Weighted Anderson clusters for the spin-(½, 3/2) Heisenberg two-leg ladder

Each cell n ∈ ℤ has spins aₙ and bₙ of lengths ½ and 3/2 (ħ = 1), and

H = Σₙ [aₙ·aₙ₊₁ + bₙ·bₙ₊₁ − aₙ·bₙ].

Bound the ground-state energy per cell, e, by sharing each coupling among its copies in a finite cluster, equally and then optimally.

Gaps and percentage ranges come from the printed, rounded bounds, and the ranges are rounded outwards (lower ends down, upper ends up).

If the translates of K add up to H, then e is at least K's lowest level. All bounds are verified and rounded outwards. On the consecutive sites a₁, b₁, a₂, b₂ (written a₁…b₂), equal shares give

K = a₁·a₂ + b₁·b₂ − (1/2) (a₁·b₁ + a₂·b₂).

For total spin 0, with a₁ + b₁ of length 1 or 2, the matrix is [[−2, −√15/4], [−√15/4, −9/2]]. The sectors of K begin at −(13 + 2√10)/4 ≈ −4.8311 for total spin 0 (2 multiplets), −4.119 for 1 (4), −2.961 for 2 (4), −1.073 for 3 (3) and 1.75 for 4 (1). So e ≥ −4.832.

On a₁…b₃, equal shares give

K = (1/2) (a₁·a₂ + a₂·a₃ + b₁·b₂ + b₂·b₃) − (1/3) (a₁·b₁ + a₂·b₂ + a₃·b₃).

The lowest sectors of K begin at −2.873 for total spin 0 (8 multiplets), −3.466 for 1 (21), −4.0471 for 2 (25) and −3.215 for 3 (20). So e ≥ −4.048.

The lowest multiplet has ⟨a₁·b₁⟩ = 0.68, ⟨a₂·b₂⟩ = 0.62 and ⟨a₃·b₃⟩ = 0.68. To first order, moving part of a negative coupling to a copy with a lower mean raises the level. Optimizing and rounding gives

K = 0.5 a₁·a₂ + 0.5 a₂·a₃ + 0.5 b₁·b₂ + 0.5 b₂·b₃ − a₂·b₂.

The lowest sectors of K begin at −3.500 for total spin 0, −3.795 for 1, −4.0244 for 2 and −3.142 for 3. So e ≥ −4.025. This cluster's −4.024 in the table below uses the shares before rounding.

Matrix-product states of bond dimension χ give e ≤ −3.641 (χ = 2), −3.757 (χ = 4), −3.813 (χ = 8), −3.828 (χ = 16) and −3.833 (χ = 32 to 48). For 7 of the 12 clusters tried, picked by their results, the table has the lower bound with equal shares, that level's total spin, and the bound with optimized shares. A gap is the distance to −3.833 as a fraction of |e| ≈ 3.833.

cluster | spins | states | equal shares | total spin | gap | optimized | gap | time
a₁…b₂ | 4 | 64 | −4.832 | 0 | 26% | −4.832 | 26% | 0.02 s
b₁…b₃ | 5 | 256 | −4.155 | 3/2 | 8.4% | −4.146 | 8.2% | 0.04 s
a₁…b₃ | 6 | 512 | −4.048 | 2 | 5.6% | −4.024 | 5.0% | 0.09 s
b₁…b₄ | 7 | 2048 | −4.076 | ½ | 6.3% | −4.004 | 4.5% | 0.3 s
a₁…b₄ | 8 | 4096 | −4.079 | 0 | 6.4% | −4.002 | 4.4% | 0.4 s
a₁…a₅ | 9 | 8192 | −4.046 | ½ | 5.6% | −3.989 | 4.1% | 0.7 s
b₁…b₅ | 9 | 16384 | −3.979 | 3/2 | 3.8% | −3.924 | 2.4% | 2 s

So −3.924 ≤ e ≤ −3.833. The lower bound comes from the row b₁…b₅, by a separate certificate that is not printed. The cluster a₁…a₅, which cuts a₀·a₁, b₀·b₁ on the left and a₅·a₆, b₄·b₅, a₅·b₅ on the right, leaves an optimized gap of 0.156, which is 1.7 times the 0.091 of b₁…b₅, which cuts a₁·a₂, b₀·b₁, a₁·b₁ on the left and a₅·a₆, b₅·b₆ on the right. On b₁…b₄ optimizing gains 0.072. With the rest kept equal, reweighting aₙ·aₙ₊₁ and bₙ·bₙ₊₁ alone recovers 65% of the unrounded gain; aₙ·bₙ alone, 21% (separate gains need not add up).

On b₁…b₅, the rounded shares below, listed from left to right, prove e ≥ −3.925. This cluster's −3.924 in the table above uses the shares before rounding. At the optimum, some state of the lowest level gives all copies of a term one mean. The means are uncertified.

term | copies' means at equal shares | new shares | common mean at the optimum | trial state
aₙ·aₙ₊₁ | −0.45, −0.35, −0.45 | 0.23, 0.47, 0.3 | −0.385 | −0.377
bₙ·bₙ₊₁ | −3.11, −2.70, −2.71, −3.05 | 0.14, 0.32, 0.37, 0.17 | −2.851 | −2.771
aₙ·bₙ | 0.68, 0.66, 0.66, 0.69 | 0, −0.52, −0.56, 0.08 | 0.686 | 0.685

The classical energy is −3.25, so fluctuations deepen it by 17.9 to 20.8%. Linear spin-wave theory gives −3.7931, above [−3.924, −3.833].

With coupling J on aₙ·bₙ, the cluster a₁…b₃ has these rounded best shares. The upper bounds use χ ≤ 16.

J | equal-share bound | shares of aₙ·aₙ₊₁ | bₙ·bₙ₊₁ | aₙ·bₙ | e ≥ | e ≤
−0.25 | −3.602 | 0.5, 0.5 | 0.5, 0.5 | 0.05, −0.35, 0.05 | −3.565 | −3.355
−0.5 | −3.735 | 0.5, 0.5 | 0.5, 0.5 | 0.1, −0.7, 0.1 | −3.697 | −3.500
−1.5 | −4.387 | 0.5, 0.5 | 0.5, 0.5 | 0, −1.5, 0 | −4.375 | −4.179
−2 | −4.739 | 0.5, 0.5 | 0.5, 0.5 | −0.25, −1.5, −0.25 | −4.730 | −4.539